The spin of six strongly repelling electrons on a seven-site cluster with 13 bonds

The seven sites have one orbital each, and the 13 bonds are 1–2–…–7, 1–3, 1–6, 2–6, 3–5, 3–6, 4–7 and 5–7. The Hamiltonian is H = −t Σ hᵢⱼ + U Σ nᵢ↑nᵢ↓, where hᵢⱼ = Σσ (c†ᵢσ cⱼσ + h.c.) hops along a bond. Here t = −1, so energies are in units of |t|.

This finite Hubbard model holds six electrons, and E(S) is its lowest energy with total spin S. Which spin does the ground state have at large U, and from which U on can that be proved?

Each U that suffices for the proof is rounded up, as are bounds marked ≤, and any U up to which a trial state wins is rounded down. Ratios and percentages come from the printed numbers.

The one-electron levels are −2, −1.69113, −1, −0.77037, 0, 1.58343 and 3.87806. The fully polarized state fills the lowest six, for an energy of −3.8781 at any U. There is one hole, and the product of the matrix elements −t is positive around every loop, so Nagaoka's theorem puts that state among the lowest at U = ∞. Let T be the hopping, P project on states with no doubly occupied site, and Q = 1 − P. At U = ∞ only PTP is left.

S | multiplets in P | in Q | lowest of T | lowest of PTP
0 | 35 | 455 | −9.3823 | −3.4916
1 | 63 | 525 | −9.1526 | −3.6443
2 | 35 | 105 | −7.4615 | −3.7663
3 | 7 | 0 | −3.8781 | −3.8781

The septet wins at U = ∞, and since that state feels no repulsion, its energy E* ≈ −3.8781 is an upper bound at every U. For another spin, let γ be the height of PTP above E*, and κ the depth of T below E*, so that Q(H − E*)Q ≥ U − κ. With B = QTP, the Schur complement shows that this spin lies above E* once U > κ + ‖B(PTP − E*)⁻¹B†‖, and more crudely once U > κ + ‖B‖²/γ. For S = 2 the crude value is about 3.5834 + 16.98/0.1118. Keeping all of QHQ gives the exact U at which the spin passes E*. Each value is rounded up and verified (0.3 s in all), and covers every larger U.

S | κ | γ | ‖B‖² | U that suffices: crude | with the resolvent | with all of QHQ
0 | 5.5042 | 0.3865 | 26.65 | 74.5 | 36.3 | 30
1 | 5.2745 | 0.2338 | 23.06 | 104 | 38.4 | 32.2
2 | 3.5834 | 0.1118 | 16.98 | 156 | 39 | 34.4

So the ground state is a septet for every U ≥ 34.4. The crude test asks for 4.5 times that, and the resolvent for 1.13 times. Trial states show where full polarization fails. Moving the top electron to the lowest orbital with its spin reversed gains 3.5834, and costs U times the double occupancy Σ⟨nᵢ↑⟩⟨nᵢ↓⟩ = 2×0.760×0.250 + 2×0.712×0.250 ≈ 0.736. A Gutzwiller factor g on the doubly occupied amplitudes trades one for the other.

g | ⟨T⟩ − E* ≤ | double occupancy ≤ | beats E* for U <
1 | −3.5834 | 0.73608 | 4.86
0.7 | −3.4043 | 0.57745 | 5.89
0.5 | −2.8896 | 0.41081 | 7.03
0.3 | −1.7386 | 0.20065 | 8.66
0.2 | −0.8715 | 0.10037 | 8.68
0.1 | 0.1282 | 0.02714 | never

The best state with one reversed spin beats E* up to U = 34.3. The threshold for full polarization therefore lies between 34.3 and 34.4. The table's best Gutzwiller state gets to 25% of the latter. Uncertified values of E(S) − E*, for the spins that depend on U, are:

U | S = 0 | S = 1 | S = 2
1 | −4.218 | −4.259 | −2.888
2 | −3.334 | −3.415 | −2.286
5 | −1.797 | −1.787 | −1.120
10 | −0.789 | −0.705 | −0.436
20 | −0.198 | −0.156 | −0.083
50 | 0.157 | 0.085 | 0.035
100 | 0.273 | 0.160 | 0.074

Other electron numbers N < 7 go the same way.

N | E* | other S | κ | γ | ‖B‖² | U with the resolvent | with all of QHQ
2 | −3.6911 (S = 1) | 0 | 0.3089 | 0.4295 | 16.17 | 5.83 | 1.83
3 | −4.6911 (S = 3/2) | 1/2 | 1.0000 | 0.3178 | 17.73 | 11.8 | 7.98
4 | −5.4615 (S = 2) | 0 | 1.9208 | 0.4326 | 24.39 | 11.7 | 6.71
4 | the same | 1 | 1.2296 | 0.1658 | 18.59 | 24 | 20
5 | −5.4615 (S = 5/2) | 1/2 | 2.9208 | 0.0561 | 24.77 | 110 | 105
5 | the same | 3/2 | 2.0000 | 0.0449 | 18.01 | 90.8 | 86.7